Sums of squares for a spin-½ chain of period two with XXZ and Z terms

Each cell n ∈ ℤ has two spins ½, with Pauli matrices (Xₙ, Yₙ, Zₙ) and (X′ₙ, Y′ₙ, Z′ₙ), and

H = Σₙ [XₙX′ₙZₙ₊₁ − 0.5 Z′ₙ].

Bound the ground-state energy per cell, e, by writing H as a constant plus squares.

Bounds are rounded outwards (lower ones down, upper ones up). Gaps come from the printed numbers, unless stated otherwise.

Term by term, e ≥ −1.5. Anticommuting terms do better: (X₁X′₁Z₂ − 0.5Z′₁)² = 1.25, so e ≥ −√1.25 ≥ −1.119.

A square A†A has a nonnegative mean, and a Pauli string's lies in [−1, 1]. Write ≃ for equality once summed over translates.
A = 3 − Z′₁Z′₂ + 2X₁X′₁Z₂ + 2X₂X′₂Z₃ has A†A = 18 − 6Z′₁Z′₂ + 12X₁X′₁Z₂ + 12X₂X′₂Z₃ ≃ 18 − 6Z′₁Z′₂ + 24X₁X′₁Z₂.
B = 1 − Z′₁ − Z′₂ + Z′₁Z′₂ has B†B = 4 − 4Z′₁ − 4Z′₂ + 4Z′₁Z′₂ ≃ 4 − 8Z′₁ + 4Z′₁Z′₂.
The summand of H is then ≃ (1/24) A†A + (1/16) B†B − 1, so e ≥ −1.

Matrix-product states of bond dimension χ give e ≤ −0.9450 (χ = 2) and −0.9474 (χ = 4 to 32). From its unrounded means, the best has ⟨A†A⟩ = 1.212 and ⟨B†B⟩ = 0.033. With their weights these contribute 0.0505 + 0.0021 = 0.0526, which up to rounding is its excess over −1. The best product state found has −0.8090, which puts the correlation energy at about 0.1384. Gaps to −0.9474 below are fractions of that.

A semidefinite program finds the best squares built from all strings, of limited length, in a window of sites (ordered 1, 1′, 2, …), with leftover terms of H bounded by their size:

most factors | most sites spanned | window | strings | e ≥ | gap | time
1 | 1 | 4 | 13 | −1.5 | 399% | 0.01 s
1 | 1 | 12 | 37 | −1.5 | 399% | 0.01 s
2 | 2 | 4 | 40 | −1.119 | 124% | 0.01 s
2 | 2 | 10 | 112 | −1.119 | 124% | 0.02 s
2 | 3 | 6 | 100 | −1.119 | 124% | 0.03 s
3 | 3 | 4 | 112 | −1.119 | 124% | 0.02 s
3 | 3 | 6 | 208 | −0.978 | 22% | 0.04 s
2 | 3 | 10 | 184 | −1.119 | 124% | 0.03 s
3 | 3 | 8 | 304 | −0.964 | 12% | 0.04 s
3 | 3 | 12 | 496 | −0.962 | 11% | 0.05 s
3 | 4 | 6 | 397 | −0.965 | 13% | 0.07 s
4 | 4 | 6 | 640 | −0.965 | 13% | 0.08 s
4 | 4 | 8 | 1024 | −0.9533 | 4.3% | 0.1 s

So −0.9533 ≤ e ≤ −0.9474. The lower bound comes from the row (4, 4, 8), by a separate certificate that is not printed. The row (4, 4, 8) falls from −0.9533 to −0.9537 when the squares may not use Zₙ anywhere, −0.9536 without YₙX′ₙZₙ₊₁, −0.9536 without XₙX′ₙ, −0.9535 without XₙX′ₙZₙ₊₁Z′ₙ₊₁ and −0.9534 without XₙX′ₙZₙ₊₁. Dropping the identity, XₙX′ₙZ′ₙ₊₁ or XₙY′ₙZ′ₙ₊₁ alone widens its unrounded gap by under 2%. Other strings, which it uses no more than these, were not tested.

uncertified mean | best row's optimum | trial state
XₙX′ₙZₙ₊₁ | −0.602 | −0.585
Z′ₙ | 0.703 | 0.726
Z′ₙZ′ₙ₊₁ | 0.427 | 0.459